Local energies of the spin-½ Heisenberg two-sublattice chain with a staggered field along x

Each cell n ∈ ℤ has spins aₙ and bₙ of length ½ (ħ = 1), and

H = Σₙ [aₙ·bₙ + bₙ·aₙ₊₁ + 0.25 aˣₙ − 0.25 bˣₙ].

Bound the ground-state energy per cell, e, by Barta's inequality with Jastrow functions.

Bounds are rounded outwards (lower ones down, upper ones and ⟨H⟩ up), but a fraction's decimal after ≈ is rounded to the nearest. Gaps come from the printed bounds.

Turning every aₙ by π about z leaves no positive off-diagonal element. The ground state is then nonnegative, so for any ψ > 0, e is an average of the local energy Hψ/ψ per cell over configurations, and at least its minimum. A pattern lists the sites in the order a₁, b₁, a₂, … and repeats.

For ψ = 1 the local energy is 0.25 on ↑↑, −1.75 on ↑↓, −0.75 on ↑↑↑↓, −5/12 on ↑↑↑↑↑↓ and −13/12 on ↑↑↑↓↑↓, and a search of all patterns finds nothing lower than −1.75.

For ψ = Πₙ u^(2 (aᶻₙbᶻₙ + bᶻₙaᶻₙ₊₁)), lowering aᶻₙ and raising bᶻₙ multiplies ψ by u^(−2bᶻₙ₋₁ + 2aᶻₙ₊₁); lowering bᶻₙ and raising aᶻₙ₊₁, by u^(−2aᶻₙ + 2bᶻₙ₊₁); lowering aᶻₙ, by u^(−2bᶻₙ₋₁ − 2bᶻₙ); lowering bᶻₙ, by u^(−2aᶻₙ − 2aᶻₙ₊₁) (with the values before the move).

pattern | local energy | at u = 3/4
↑↑ | 0.5 − 0.25u⁻² | 0.0556
↑↓ | −0.5 − 1.25u² | −1.2031
↑↑↑↓ | −0.625 − 0.0625(u⁻² + u²) | −0.7713
↑↑↓↓ | −0.25 − 0.5u⁻² | −1.1389
↑↑↓↑↓↓ | −2/3 − (1/6)u⁻² − 0.25u² | −1.1036

Each piece of the local energy depends on at most four consecutive spins, so a configuration is a path through overlapping words, and the lowest is a cycle. The table shows a few, including the lowest from a search of them all, the pattern ↑↓, so e ≥ −77/64 ≈ −1.2031.

For ψ = Πₙ u^(2 (aᶻₙbᶻₙ + bᶻₙaᶻₙ₊₁)) v^(2 (aᶻₙaᶻₙ₊₁ + bᶻₙbᶻₙ₊₁)) w^(2 (aᶻₙbᶻₙ₊₁ + bᶻₙaᶻₙ₊₂)), lowering aᶻₙ and raising bᶻₙ multiplies ψ by u^(−2bᶻₙ₋₁ + 2aᶻₙ₊₁) v^(−2aᶻₙ₋₁ + 2bᶻₙ₋₁ − 2aᶻₙ₊₁ + 2bᶻₙ₊₁) w^(−2bᶻₙ₋₂ + 2aᶻₙ₋₁ − 2bᶻₙ₊₁ + 2aᶻₙ₊₂); lowering bᶻₙ and raising aᶻₙ₊₁, by u^(−2aᶻₙ + 2bᶻₙ₊₁) v^(−2bᶻₙ₋₁ + 2aᶻₙ − 2bᶻₙ₊₁ + 2aᶻₙ₊₂) w^(−2aᶻₙ₋₁ + 2bᶻₙ₋₁ − 2aᶻₙ₊₂ + 2bᶻₙ₊₂); lowering aᶻₙ, by u^(−2bᶻₙ₋₁ − 2bᶻₙ) v^(−2aᶻₙ₋₁ − 2aᶻₙ₊₁) w^(−2bᶻₙ₋₂ − 2bᶻₙ₊₁); lowering bᶻₙ, by u^(−2aᶻₙ − 2aᶻₙ₊₁) v^(−2bᶻₙ₋₁ − 2bᶻₙ₊₁) w^(−2aᶻₙ₋₁ − 2aᶻₙ₊₂).

pattern | local energy | at u = 11/20, v = 17/20, w = 20/21
↑↑ | 0.5 − 0.25u⁻²v⁻²w⁻² | −0.7611
↑↓ | −0.5 − u²v⁻⁴w⁴ − 0.25u²v⁻²w² | −1.0717
↑↑↑↓ | −0.0625(u⁻²v²w⁻² + u²v²w²) − 0.125v⁻² − 0.5w² | −0.8035
↑↑↓↓ | −0.5u⁻²v⁴ − 0.25v² | −1.0434
↑↑↓↑↓↓ | −0.5 − (1/6)(u⁻²v⁴w⁻⁴ + u²w⁻⁴) − (1/12)(w² + v²w⁻² + u²w⁻²) | −1.08063
↑↑↑↑↓↓↓↓ | 0.125 − 0.25u⁻² − 0.125u⁻²w² | −1.0763

With words of eight spins, the search finds no cycle below the pattern ↑↑↓↑↓↓, so e ≥ −1.0807.

A matrix-product state of bond dimension 32 gives e ≤ −1.0283. Each row below optimizes one factor for every product of z components of its type and of even degree. Distances count places in the order above. The factors printed above were simplified, so a row of the same type can do better. A gap is the distance to −1.0283 as a fraction of |e| ≈ 1.0283.

products | factors | e ≥ | gap | some lowest patterns | ⟨H⟩ in ψ | time
pairs, distance ≤ 1 | 2 | −1.176 | 14% | ↓↑, ↑↑↓↓, ↑↓↓↑ | −0.968 | 0.01 s
pairs, distance ≤ 2 | 4 | −1.142 | 11% | ↑↓, ↓↑, ↑↑↓↓ | −1.014 | 0.01 s
pairs, distance ≤ 3 | 6 | −1.077 | 4.7% | ↑↓, ↓↑, ↑↑↓↑↓↓ | −1.0226 | 0.02 s
pairs, distance ≤ 4 | 8 | −1.073 | 4.3% | ↑↓, ↓↑, ↑↑↓↓ | −1.0248 | 0.03 s
pairs, distance ≤ 5 | 10 | −1.064 | 3.5% | ↑↑, ↑↓, ↓↑ | −1.0247 | 0.09 s
pairs, distance ≤ 6 | 12 | −1.064 | 3.5% | ↑↑, ↑↓, ↓↑ | not computed | 0.5 s
degree ≤ 4, distance ≤ 3 | 8 | −1.074 | 4.4% | ↑↓, ↓↑, ↑↑↓↓↑↓ | −1.0236 | 0.03 s
degree ≤ 4, distance ≤ 4 | 16 | −1.061 | 3.2% | ↑↑, ↑↓, ↓↑ | −1.0271 | 0.07 s

So local energies and that state give −1.061 ≤ e ≤ −1.0283. The lower bound comes from the optimized factors of the row “degree ≤ 4, distance ≤ 4”, by a separate certificate that is not printed. For comparison, locally translation-invariant density matrices on seven spins give e ≥ −1.0301 (0.4 s), a gap of 0.0018, which is 18 times narrower than the 0.0327 of local energies. Altogether, with those density matrices, −1.0301 ≤ e ≤ −1.0283.